Casimir bounds for Fe₈ as a sulfide-bridged doubly bridged double cubane

Sites 1, 2, 7, 8 are Fe³⁺ (s = 5/2); sites 3, 4, 5, 6 are Fe²⁺ (s = 2). H = Σ J Sᵢ·Sⱼ over 14 bonds (model values, cm⁻¹):
J = 300 on 1–2, 7–8
J = 100 on 1–3, 1–4, 2–3, 2–4, 3–4, 3–6, 4–5, 5–6, 5–7, 5–8, 6–7, 6–8
Bound E₀, the lowest of its 810,000 energies, by splitting H into solvable pieces.

Bounds are rounded outwards (lower ones down, upper ones up). Gaps come from the printed bounds.

If H is a sum of pieces, E₀ is at least the sum of their lowest eigenvalues. S(A) sums the spins on the sites A, so S(A)² = Σ s(s+1) + 2Σ Sᵢ·Sⱼ. Two such spins of sizes a and b, coupled to c (written a ⊗ b → c), have S(A)·S(B) = [c(c+1) − a(a+1) − b(b+1)]/2. Images are under the 16 symmetries generated by (7 8), (3 4)(5 6), (1 2) and (1 7)(2 8)(3 5)(4 6).

Minimizing each bond, E₀ ≥ −2×300×(5/2)×(5/2 + 1) − 8×100×2×(5/2 + 1) − 4×100×2×(2 + 1) = −13250. That would need S₃·S(1,2,4,6) = −2×7 − 2×6 = −26, below its minimum −20.

A star is a site with some of its neighbours. A linear program shares the couplings among stars:
  25 S₃·S(1,4,6) ≥ −25×2×(13/2 + 1) = −375 [8 images]
  75 S₁·S(2,3) ≥ −75×(5/2)×(9/2 + 1) = −1031.25 [8 images]
Pairs in several pieces get their full J: 4×75 = 300 on 1–2; 75 + 25 = 100 on 1–3; 4×25 = 100 on 3–4, 3–6 (and pairs equivalent by symmetry). So E₀ ≥ −8×375 − 8×1031.25 = −11250. No weights do better: ⟨Sᵢ·Sⱼ⟩ = −8.75 on 1–2, 7–8; −5 on 1–3, 1–4, 2–3, 2–4, 5–7, 5–8, 6–7, 6–8; −6 on 3–4, 5–6; −4 on 3–6, 4–5 obeys all such inequalities at this energy. But it makes S(1,2,3,4)² = 29.5 + 2×(−8.75 − 4×5 − 6) = −40, below its minimum 0.

Adding triangles and tetrahedra:
  50 S(1,2,3,4)² ≥ 0; likewise S(5,6,7,8)²
  200 S₁·S₂ ≥ −200×(5/2)×(5/2 + 1) = −1750; likewise S₇·S₈
  100 S₃·S₆ ≥ −100×2×(2 + 1) = −600; likewise S₄·S₅
Pairs in several pieces get their full J: 200 + 100 = 300 on 1–2 (and pairs equivalent by symmetry). Subtract the squares' s(s+1) terms, 200×8.75 + 200×6 = 2950. So E₀ ≥ −2×1750 − 2×600 − 2950 = −7650. Bicliques such as S(1,2)·S(3,4) gain nothing.

S(A)², S(B)² and S(A)·S(B) commute, so mixed pieces are solvable too, bonded or not:
  50 S₃·S(1,2,4,6) + 10 S(1,2,4,6)² is least at 2 ⊗ 5 → 3: 50×(−12) + 10×30 = −300 [4 images]
  10 S(1,2)·S(3,4) + 110 S(1,2)² is least at 0 ⊗ 4 → 4: 10×0 + 110×0 = 0 [2 images]
  −20 S₃·S(5,7,8) + 10 S(5,7,8)² is least at 2 ⊗ 2 → 4: −20×4 + 10×6 = −20 [4 images]
Pairs in several pieces get their full J: 220 + 4×20 = 300 on 1–2; 50 + 2×20 + 10 = 100 on 1–3; 20 − 20 = 0 on 1–5; 2×50 = 100 on 3–4, 3–6; 2×20 − 2×20 = 0 on 3–5 (and pairs equivalent by symmetry). Subtract the squares' s(s+1) terms, 120×6 + 600×8.75 = 5970. So E₀ ≥ −4×300 − 4×20 − 5970 = −7250.

Any state's mean energy bounds E₀ from above. A collinear state with 2, 3, 5, 7 down frustrates 1–4, 2–3, 5–7, 6–8 and gives −2×1875 − 4×500 − 4×400 + 4×500 = −5350. In a coupled state Sᵢ acts as gᵢS(A) (projection theorem), with g = 1 at first. Joining A to B adds the energy K times the product S(A)·S(B), where K = Σ J gᵢgⱼ over the bonds between them:
  Align S(3,5) to 4: g = 1/2.
  Align S(4,6) to 4: g = 1/2.
  S₇ with S₈, 5/2 ⊗ 5/2 → 0: product (0 − 8.75 − 8.75)/2 = −8.75, K = 300, energy −2625.
  S(3,5) with S(4,6), 4 ⊗ 4 → 0: product (0 − 20 − 20)/2 = −20, K = 4×100×(1/2)×(1/2) = 100, energy −2000.
  S₁ with S₂, 5/2 ⊗ 5/2 → 0: product (0 − 8.75 − 8.75)/2 = −8.75, K = 300, energy −2625.
So E₀ ≤ −2×2625 − 2000 = −7250, with S = 0.

method | certified E₀ | relative gap to −7250.0
14 bonds | ≥ −13250.0 | 83%
+ 60 stars | ≥ −11250.0 | 55%
+ 10 triangles and tetrahedra | ≥ −7650.0 | 5.5%
+ 7 bicliques | ≥ −7650.0 | 5.5%
10 pieces as above | ≥ −7250.0 | 0
SDP, ⟨O†O⟩ ≥ 0 for O linear in the spins (7 moments, <0.1 s) | ≥ −7650.1 | 5.5%
SDP, O quadratic (67 moments, 0.1 s) | ≥ −7250.01 | <0.001%
collinear | ≤ −5350.0 | 26%
coupled | ≤ −7250.0 | 0

The bounds meet: E₀ = −7250 cm⁻¹ exactly, and the coupled state minimizes every piece of the last split at once.